Two protons and three neutrons in the 0d3/2 shell with a delta force: bounds on the lowest T = 1/2 level

Two protons and three neutrons occupy one j = 3/2 orbit, a finite basis of 8 states, as in the simplest model of ³⁷Ar on a ³²S core. In MeV,
H = −2 n₀ − 1.8 n₁ − 0.4 n₂ − 1.8 n₃,
where n_J counts the pairs of angular momentum J = 0, …, 3 (isospin 1 for even J, 0 for odd). The pair energies are those of an attractive contact force whose spin-triplet strength is 1.5 times its singlet strength, scaled and rounded. Bound E, the lowest of the four levels with isospin T = 1/2 and any total spin I.

After allowing for any numerical error, bounds are rounded outwards (lower ones down, upper ones up). The percentage comes from the printed numbers.

⟨H⟩ depends only on the mean n_J ≥ 0, so minimizing it under any conditions that every state obeys bounds E from below. There are 5·4/2 = 10 pairs, so E ≥ 10·(−2) = −20. Written as a sum over pairs, T² fixes Y = n₀ + n₂ at T(T + 1)/2 + 3·5·3/8 = 6. These sum rules give −19.200, at n₀ = 6 and n₁ = 4.

The square of the rank-k multipole operator (k = 1, …, 3) can't be negative. Recoupled into pairs, it is G_k = 5 + 2 Σ R_k(J) n_J ≥ 0, with R_k(J) = −4(−1)^J{3/2 3/2 J; 3/2 3/2 k} (a 6j symbol). The isovector one (k ≥ 1) is G′_k = 15 + 2 (Σ_(J even) − 3 Σ_(J odd)) R_k(J) n_J ≥ 0. The three holes form pairs too. In a channel of w = 2J + 1 (singlet) or 3(2J + 1) (triplet) states, reordering the operators counts h_J = n_J + w(1 − 2·5/8) ≥ 0 of them, so n₀ ≥ 3/4, n₁ ≥ 3/4, n₂ ≥ 15/4 and n₃ ≥ 7/4. The SO(5) quasi-spin Casimir gives n₀ = [(5 − v)(9 − v)/4 + t(t + 1) − 3/4]/4 at seniority v and reduced isospin t. State counting allows (v, t) = (1, 1/2) and (3, 1/2), with n₀ = 2 and 3/4, so n₀ ≤ 2.

Of these 11 inequalities the minimum violates six. Each step imposes the violated one that raises the bound most. Only the closest runners-up are named.
1. Imposing n₀ ≤ 2 gives E ≥ −12.8000, at n₀ = 2, n₁ = 4 and n₂ = 4. In its place, n₂ ≥ 15/4 would give −13.200, G₁ (which was −13) would give −17.000 and G₃ (which was −2.2) would give −17.000.
2. Imposing n₃ ≥ 7/4 gains nothing, but moves the minimum to n₀ = 2, n₁ = 9/4, n₂ = 4 and n₃ = 7/4.
3. G₁ = 5 − (30 n₀ + 22 n₁ + 6 n₂ − 18 n₃)/15 is −1.8 there. Imposing G₁ ≥ 0 gains nothing, but moves the minimum to n₀ = 2, n₁ = 63/40, n₂ = 4 and n₃ = 97/40.
Now all 11 hold, and n₃ ≥ 7/4 is no longer tight. The linear program's multipliers give a certificate, in which no term after the first is negative in this sector. Using Σ n_J = 10,
H = −12.8 + 1.6 (2 − n₀) + 1.4 (Y − 6) ≥ −12.8.
Leaving out one group at a time, the linear program falls to −13.200 without seniority, and can spare the G′_k, the even-rank G_k, the hole pairs or the odd-rank G_k.

Trial states in this sector bound E from above. The best T = 1/2 vector in 5 determinants (7 ms), with n_J ≈ 2.00, 1.20, 4.00, 2.80, gives E ≤ −12.7999. (The state of seniority 1 does as well, to three decimals.) Before rounding, the best vector is within 10⁻⁶ MeV of the linear program (<1 ms), so −12.8000 ≤ E ≤ −12.7999 MeV. The sum rules alone fell short by 400% of the 1.5999 MeV of binding below −11.2000, the mean energy of all T = 1/2 states.

At fixed I, Σ J(J + 1) n_J is fixed too, and each spin gets its own lower bound and upper bound.
I | levels | linear program | E ≤
1/2 | 1 | −10.80 | −10.79
3/2 | 1 | −12.80 | −12.79
5/2 | 1 | −10.80 | −10.79
7/2 | 1 | −10.80 | −10.79
The lowest T = 1/2 level lies at or below −12.79. Run on all 4 possible spins, the linear program proves that it has I = 3/2, the least bound among the rest being −10.80 at I = 1/2.